Bounds on ground-state correlations in the spinless model with two repulsions on the body-centred cubic lattice at n = 1/2

Spinless fermions move on an infinite three-dimensional lattice. The bond vectors, in the lattice basis, are of two types:
  α: (1,0,0), (0,1,0), (0,0,1), (1,1,1), with t = 1, V = 1
  β (farther pairs): (1,1,0), (1,0,1), (0,1,1), with t = 0, V = 0.75
Each site has 14 bonds.

  H = Σ_bonds [−t T_ij + V q_i q_j],

with T_ij = c†_i c_j + h.c. and q_i = n_i − ½. There are n = 1/2 fermions per site, and e is the ground-state energy per site. What can be proved about ⟨q(000) q(011)⟩ and ⟨T(000,001)⟩ and about other local means, in any ground state averaged over the translations and point symmetries of H? Sites are named by position, so 100 is the site at (1,0,0).

Bounds and proved ranges are rounded outwards (lower ends down, upper ends up), and a tiny safety margin can shift even round values. Percentages and ratios come from the printed numbers.

Averaging also over the particle–hole symmetry changes none of the means bounded here. The state's expectation values (moments) have the given density, and obey four more kinds of constraint. Minimizing and maximizing a mean over all symmetric moments that do so is a semidefinite program, whose dual certifies the range.

Positivity: ⟨O†O⟩ ≥ 0 for every O on one bond, and for all linear combinations of the following. Operators are taken from windows: those of radius 0 and 1, counted in bonds, around the sites 000 001 010 011 100 101 110 111 hold 8 and 46 sites. The largest supplies c_i. That of radius 0 supplies n_i; c†_i c_j; c_i c_j; q_i c_j; q_i c_l. Here a pair i, j is a bond; l is two bonds from i. Adjoints are included. Positivity is also imposed for all O on the sites 000 001 010 011 101 111 112. These involve 343 moments and give e ≥ −1.378.

Energy: a ground state lies below every trial state. Uncorrelated sites, filled at random, have energy 0. A Hartree–Fock state in a doubled cell (densities that differ by up to 0.54 on equivalent sites) gives e ≤ −1.153. Separate rods holding 4/7 of the bonds, in matrix-product states of bond dimension 50, give e ≤ −0.940. So the moments' energy is held below −1.153.

Stationarity: ⟨[H, O]⟩ = 0 for every number-conserving O. A search among O of low degree gave no independent equations with no new moments.

Stability: the state is a ground state of H − μN for some chemical potential μ, so ⟨O†[H − μN, O]⟩ ≥ 0. This is imposed for linear combinations of one-site operators from the window of radius 0. Particle–hole symmetry allows μ = 0, so they may add or remove particles. For Hermitian O it is the sum rule ⟨[O, [H, O]]⟩ ≥ 0:
  O = q(000) gives 8⟨T(000,001)⟩ ≥ 0.

The table has the proved ranges as constraints are added, and then as some are weakened again.
constraints | ⟨q(000) q(011)⟩ | ⟨T(000,001)⟩ | seconds
single bonds and energy | −0.250 to 0.250 | −0.103 to 1.000 | <0.1
positivity and energy | −0.184 to 0.166 | 0.168 to 0.282 | 1
+ stationarity | −0.184 to 0.166 | 0.168 to 0.282 | 1
+ stability | −0.184 to 0.166 | 0.168 to 0.282 | 1
no energy ceiling | −0.243 to 0.237 | −0.001 to 0.282 | 1
no energy ceiling and no stability | −0.250 to 0.250 | −0.282 to 0.282 | 0.9
For ⟨q(000) q(011)⟩, stationarity leaves the range as it is. With no ceiling it is 1.4 times as wide. For ⟨T(000,001)⟩, stationarity leaves the range as it is. With no ceiling it is 2.5 times as wide, and there stability cuts 50% of the range.

With all constraints, the proved ranges are these, beside uncertified values.
mean | bonds apart | proved range | best trial state
⟨T(000,001)⟩ | 1 | 0.168 to 0.282 | 0.240
⟨T(001,110)⟩ | 2 | −0.166 to 0.038 | −0.064
⟨q(000) q(011)⟩ | 1 | −0.184 to 0.166 | 0.071
⟨q(000) q(001)⟩ | 1 | −0.185 to 0.013 | −0.088
⟨q(001) q(010)⟩ | 2 | −0.087 to 0.203 | 0.074
⟨q(001) q(110)⟩ | 2 | −0.187 to 0.123 | −0.075

The energy itself is known to 20% of the 1.153 gained over the uncorrelated sites: −1.378 ≤ e ≤ −1.153.